The lowest energy per electron in the attractive Hubbard model on a two-dimensional net with triangles, 8-rings and four sites per cell

Spin-½ electrons move on an infinite two-dimensional lattice with sites A, B, C and D in each cell. Each cell's bonds, with the far end's cell offset in brackets, are of four types:
  α: A–B, C–B(1,1)
  β: A–C
  γ: B–D, B–D(0,1)
  δ: B–B(0,1)
Coordination numbers are 2 for A, C and D, and 6 for B.

  H = −Σ_bonds t T_ij + Σ_sites U d_i,

with T_ij = Σ_σ (c†_iσ c_jσ + h.c.), n_i = n_i↑ + n_i↓ and d_i = n_i↑ n_i↓. Here t = 1 and U = −4. What is the least x = x_c for which H + xN ≥ 0 at every electron number N? Then −x_c is the infimum of the energy per electron.

Bounds are rounded outwards (lower ones down, upper ones up), and Lanczos's values of Δ up. Percentages come from the printed bounds.

A lower bound on x_c. A pair of energy Δ shows that x_c ≥ −Δ/2. At wave vector k the one-electron levels solve ε⁴ + (2 cos k₂)ε³ − (5 + 2 cos k₂)ε² − (2 cos k₂ − 2 cos(k₁ + k₂))ε + 2 + 2 cos k₂ = 0. Apply 3 c†_B↑ c†_B↓ + c†_D↑ c†_D↓, summed over the cells R with phase exp(ik·R) at k = (0, 0), to the empty lattice. Lanczos's recursion from this state has the diagonal elements −4, −64/43, ≈−0.89444, ≈−0.53616, ≈−0.72587 and squared couplings 17.2, 117421/9245, ≈9.9427, ≈12.113. Numbers marked ≈ are rounded from exact fractions, which the later steps use. Two vectors give Δ = −118/43 − √(2916/1849 + 17.2) ≤ −7.0774, and further ones −7.8220, −7.9953 and −8.0545.
A larger basis has every configuration, up to translation, that H reaches in a few steps from a pair within one site. With 100 of them, the lowest Δ is about −8.026 at k = (0, 0), −7.210 at (0, π/2), −6.001 at (0, π), −6.735 at (2π/3, −2π/3), −6.702 at (2π/3, 2π/3), −8.017 at (π, 0) and −6.162 at (π, π). At k = (0, 0) the proved bounds are:
steps | configurations | x_c is at least
1 | 16 | 3.5804
2 | 46 | 3.9330
3 | 100 | 4.0129
4 | 178 | 4.0348
6 | 404 | 4.0447
9 | 900 | 4.0463
One electron at k = (0, 0) has energy at most −3.7784, so x_c ≥ 3.7784, which is no better.

An upper bound. Spread the terms of one cell of H + xN over equivalent places in a cluster operator h, or in several (I, II, …). The whole is then a positive sum of symmetric copies of these, so if the empty state is lowest in each, it is an exact ground state. The table has the least x for which this was proved, with each type of term's total shared equally and with the shares optimized. In equal sharing, each of several clusters counts once for every symmetric copy that it has per cell. The equivalent sites are A ~ C. Sites are named by position, so B10 is site B of cell (1,0).
row | sites | bonds | equal weights | optimized | excess over 4.0463 | seconds
(a) | B00 D00; A00 C00; A00 B00; B00 B01 | 1γ; 1β; 1α; 1δ | 7.083 | 4.742 | 17% | <0.1
(b) | B00 B01 D01; A00 B00 C00 | 2γ 1δ; 1α 1β | 6.344 | 4.608 | 14% | <0.1
(c) | A00 B00 B01 D01; A00 B00 C00 D00 | 1α 2γ 1δ; 1α 1β 1γ | 5.476 | 4.563 | 13% | 0.2
(d) | A00 B00 B01 D01; A00 B00 C00 B11 | 1α 2γ 1δ; 2α 1β | 4.980 | 4.562 | 13% | 0.1
(e) | A00 B00 C00 B01 D01 | 1α 1β 2γ 1δ | 4.992 | 4.542 | 12% | <0.1
(f) | A00 B00 C00 A01 B01 D01 | 2α 1β 2γ 1δ | 4.625 | 4.523 | 12% | 0.2
(g) | A00 B00 C00 B01 D01 B11 | 2α 1β 2γ 1δ | 5.486 | 4.502 | 11% | 0.2
(h) | A00 C00 B10 B11 D11 B12 D12 | 1α 1β 4γ 2δ | 5.559 | 4.347 | 7.4% | 0.6

Row (a), with sites numbered from 1 as listed, has bonds γ 12 in I, β 12 in II, α 12 in III and δ 12 in IV. At x = 4.75, take
  h on I = −2 T_12 + 0.252 d_1 − 4 d_2 + 0.847 n_1 + 4.75 n_2.
  h on II = −T_12 + 2.009(n_1 + n_2)/2.
  h on III = −2 T_12 − 8 d_1 + 0.095 d_2 + 7.491 n_1 + 0.537 n_2.
  h on IV = −T_12 − 4.347(d_1 + d_2)/2 + 3.366(n_1 + n_2)/2.
With 1, 2, … electrons the lowest levels are all positive: about 0.004, 0.009, 4.51, 7.45 on I; 0.005, 0.009, 2.01, 4.02 on II; 0.003, 0.006, 6.01, 8.15 on III; 0.68, 0.003, 1.88, 2.39 on IV. So x_c ≤ 4.75. The table's 4.742 has a separate certificate, not shown, with less rounded coefficients.

Row (b) has bonds γ 13 23, δ 12 in I and α 12, β 13 in II. At x = 4.61, take
  h on I = −2(T_13 + T_23)/2 − T_12 − 4.093(d_1 + d_2)/2 − 4 d_3 + 4.054(n_1 + n_2)/2 + 4.61 n_3.
  h on II = −2 T_12 − T_13 − 7.15 d_1 − 0.85 d_3 + 0.093 d_2 + 8.142 n_1 + 1.078 n_3 + 0.556 n_2.
The levels are all positive: about 0.54, 0.001, 2.25, 3.32, 7.81, 9.24 on I; 0.001, 0.003, 0.85, 1.23, 8.62, 11.65 on II. So x_c ≤ 4.61. The table's 4.608 has a separate certificate.

Row (c) has bonds α 12, γ 24 34, δ 23 in I and α 12, β 13, γ 24 in II. At x = 4.57, take
  h on I = −1.871 T_12 − 1.969 T_24 − 0.031 T_34 − T_23 − 6.904 d_1 − 4.669 d_2 + 0.66 d_3 − 4 d_4 + 6.58 n_1 + 4.165 n_2 + 0.372 n_3 + 4.566 n_4.
  h on II = −0.129 T_12 − T_13 − 0.813 d_1 − 0.283 d_3 + 0.009 d_2 + 1.534 n_1 + 1.026 n_3 + 0.033 n_2 + 0.004 n_4.
The levels are all positive: about 0.002, 0.005, 1.14, 2.45, 6.70, 8.47, 13.62, 16.45 on I; 0.003, 0.007, 0.01, 0.01, 0.22, 0.32, 2.37, 4.11 on II. So x_c ≤ 4.57. The table's 4.563 has a separate certificate.

Row (f) has bonds α 12 45, β 13, γ 26 56, δ 25. At x = 4.53, take
  h = −1.593 T_12 − 0.407 T_45 − T_13 − 1.155 T_26 − 0.845 T_56 − T_25 − 7.082 d_1 + 0.023 d_3 − 0.941 d_4 − 2.444 d_2 − 1.556 d_5 − 4 d_6 + 7.209 n_1 + 0.594 n_3 + 1.257 n_4 + 2.678 n_2 + 1.852 n_5 + 4.53 n_6.
The levels are all positive: about 0.32, 0.008, 0.46, 0.92, 1.99, 2.49, 4.71, 6.04, 10.35, 11.81, 17.77, 20.24. So x_c ≤ 4.53. The table's 4.523 has a separate certificate.

Row (h) is best, and equal weights reach only 4.625. Result: 4.0463 ≤ x_c ≤ 4.347. So no larger complex can lie more than 0.3007 per electron below the best of the trial states. The upper bound comes from row (h), by a separate certificate that is not shown.